Classical Heisenberg spins on the compressed body-centred tetragonal lattice, with J₁, J₂, J₄ and J₅

The infinite compressed body-centred tetragonal lattice consists of the integer points (x, y, z) with all three coordinates even or all odd, with metric R² = 2x² + 2y² + z². Each site has a classical unit vector S in three dimensions, and H = Σ J Sᵢ·Sⱼ, counting each pair once, with couplings labelled by symmetry class.

class | R² | example | pairs per site
1 | 4 | (0,0,0) to (0,0,2) | 1
2 | 5 | (0,0,0) to (1,1,1) | 4
4 | 12 | (0,0,0) to (2,0,2) | 4
5 | 13 | (0,0,0) to (1,1,3) | 4

Bound the ground-state energy per site, E₀, for (J₁, J₂, J₄, J₅) = (6, 2, −2, −1), (10, −8, 1, 1), (3, −1, −2, −2) and (−10, 4, 5, −4).

Decimal bounds are rounded outwards (lower ones down, upper ones up). Gaps come from the printed bounds.

The Luttinger–Tisza method relaxes |S| = 1 on every site to ⟨|S|²⟩ = 1 on average. The energy is then a quadratic form in Fourier modes, so E₀ ≥ min λ(k), where λ is Λ = ½ Σ J e^(ik·r), summed over the separations r. Here k·r = ux + vy + wz.
Λ = J₁ cos 2w + 4J₂ cos u cos v cos w + 2J₄(cos 2u cos 2w + cos 2v cos 2w) + 4J₅ cos u cos v cos 3w

Symmetric points of the zone give:
k₁ = (0°, 0°, 0°): J₁ + 4J₂ + 4J₄ + 4J₅
k₂ = (180°, 0°, 0°): J₁ − 4J₂ + 4J₄ − 4J₅
k₃ = (90°, 90°, 0°): J₁ − 4J₄
k₄ = (90°, 0°, 90°): −J₁
k₅ = (90°, 90°, 90°): 4J₄ − J₁

For (6, 2, −2, −1), in terms of each class's mean C = ⟨Sᵢ·Sⱼ⟩, the energy per site is E = 6C₁ + 8C₂ − 8C₄ − 4C₅ ≥ −26. A squared sum of the spins a, b, c, … of a cluster is never negative, and averaging it over the cluster's symmetry images constrains these means. Brackets give the classes of its pairs. Elaborate squares can do better than simple ones, but are listed only where they match the best bound from λ.
On the tetrahedron a (−1,1,−1), b (0,0,0), c (1,1,1), d (0,0,2) [bd in class 1; ab, bc, cd in 2; ac in 4; ad in 5], ⟨|b + c + d − a|²⟩ = 4 + 2C₁ + 2C₂ − 2C₄ − 2C₅, so L₁ = 2 + C₁ + C₂ − C₄ − C₅ ≥ 0.
On the tetrahedron a (1,−1,−1), b (0,0,0), c (1,1,1), d (2,0,2) [ab, bc, cd in 2; ac, bd in 4; ad in 5], ⟨|c + d − a − b|²⟩ = 4 + 2C₂ − 4C₄ − 2C₅, so L₂ = 2 + C₂ − 2C₄ − C₅ ≥ 0.
On the parallelogram a (1,1,−1), b (0,0,0), c (1,1,1), d (0,0,2) [ac, bd in 1; ab, bc, cd in 2; ad in 5], ⟨|a + b + c + d|²⟩ = 4 + 4C₁ + 6C₂ + 2C₅, so L₃ = 2 + 2C₁ + 3C₂ + C₅ ≥ 0. So E + 14 = 4L₁ + L₂ + L₃ + 2(1 − C₄) ≥ 0.
In floating point, λ = 2, −6, 14, −6, −14 at the symmetric points. The least found is −14, at k₅.
Coplanar spins at azimuth k·r on the site at r, with k = (90°, 90°, 90°), all at polar angle 90° (as whenever none is given), have C = (−1, 0, 1, 0) and E = −14. So E₀ = −14. Relative to the size of the upper bound, the gaps were 86% (bonds) and 0 (squares). The lower bound used only ⟨|S|²⟩ = 1, so it holds for every mode. The uniform mode has eigenvalue 2, so at magnetization M, E ≥ −14 + 16M², and a field h ≥ 32, which adds −hM, saturates the spins.

For (10, −8, 1, 1), E = 10C₁ − 32C₂ + 4C₄ + 4C₅ ≥ −50.
On (0,0,0), (1,1,1), (0,0,2) [ac in 1; ab, bc in 2], L₄ = ⟨|a − b + c|²⟩ = 3 + 2C₁ − 4C₂ ≥ 0.
On (0,0,−2), (0,0,0), (1,1,1) [ab in 1; bc in 2; ac in 5], ⟨|a − b + 2c|²⟩ = 6 − 2C₁ − 4C₂ + 4C₅, so L₅ = 3 − C₁ − 2C₂ + 2C₅ ≥ 0.
On (0,0,0), (1,1,1), (2,0,2) [ab, bc in 2; ac in 4], L₆ = ⟨|a − b + c|²⟩ = 3 − 4C₂ + 2C₄ ≥ 0. So E + 55/2 = (11/2)L₄ + L₅ + 2L₆ + 2(1 + C₅) ≥ 0.
Here λ = −14, 42, 6, −10, −6 at the symmetric points. A numerical search suggests the line k = (0, 0, q). Along it, with t = cos q, λ = 16t³ + 28t² − 44t − 14, which is least at t = 0.5378. The least found is −27.0760, at k = (0°, 0°, 57.5°). A grid of N steps along each reciprocal period misses at most B(2π/N)²/8, where B sums bounds on Λ's second derivatives in those phases. With B = 86, the grids N = 8, 64, 8192 (refined only where needed, in interval arithmetic) have the least λ = −25.4558, −27.0590, −27.0760, and so prove E₀ ≥ −32.1, −27.163, −27.0761.
Coplanar spins with k = (0°, 0°, 57.5°) have C = (−0.42262, 0.53730, −0.42262, −0.99144) and E ≤ −27.0760. So −27.0761 ≤ E₀ ≤ −27.0760. The gaps were 85% (bonds), 1.6% (squares) and 0.00037% (Luttinger–Tisza, all from the grid and rounding).

For (3, −1, −2, −2), E = 3C₁ − 4C₂ − 8C₄ − 8C₅ ≥ −23.
On the sites of L₅, ⟨|a + b − 2c|²⟩ = 6 + 2C₁ − 4C₂ − 4C₅, so L₇ = 3 + C₁ − 2C₂ − 2C₅ ≥ 0. So E + 17 = 2L₂ + 3L₇ + 4(1 − C₄) ≥ 0.
Here λ = −17, 7, 11, −3, −11 at the symmetric points. The least found is −17, at k₁.
Collinear spins with k = (0°, 0°, 0°) have C = (1, 1, 1, 1) and E = −17. So E₀ = −17. The gaps were 35% (bonds) and 0 (squares).

For (−10, 4, 5, −4), E = −10C₁ + 16C₂ + 20C₄ − 16C₅ ≥ −62.
On a (0,0,−2), b (0,0,0), c (2,0,0), d (1,−1,1), e (1,1,1) [ab in 1; bd, be, cd, ce in 2; bc, de in a further class 3, with R² = 8; ac in 4; ad, ae in 5], ⟨|b + d + e − 2a − c|²⟩ = 8 − 4C₁ + 4C₄ − 8C₅, so L₈ = 2 − C₁ + C₄ − 2C₅ ≥ 0.
On the rhombus a (1,−1,−1), b (0,0,0), c (2,0,0), d (1,1,1) [ab, ac, bd, cd in 2; bc in 3; ad in 4], ⟨|2a + b + c + 2d|²⟩ = 10 + 16C₂ + 8C₄ + 2C₃, so 5 + 8C₂ + 4C₄ + C₃ ≥ 0. On a (0,0,0), b (2,0,0), c (1,−1,1), d (0,0,2), e (1,1,3) [ad in 1; ac, bc, cd, de in 2; ab in 3; bd, ce in 4; ae, be in 5], ⟨|b + 2c + 2d + 2e − a|²⟩ = 14 − 4C₁ + 16C₂ + 12C₄ − 2C₃, so 7 − 2C₁ + 8C₂ + 6C₄ − C₃ ≥ 0. Adding these two cancels C₃ and leaves 12 − 2C₁ + 16C₂ + 10C₄ ≥ 0, or L₉ = 6 − C₁ + 8C₂ + 5C₄ ≥ 0. So E + 30 = 8L₈ + 2L₉ + 2(1 + C₄) ≥ 0.
Here λ = 10, 10, −30, 10, 30 at the symmetric points. The least found is −30, at k₃.
Collinear spins with k = (90°, 90°, 0°) have C = (1, 0, −1, 0) and E = −30. So E₀ = −30. The gaps were 107% (bonds) and 0 (squares).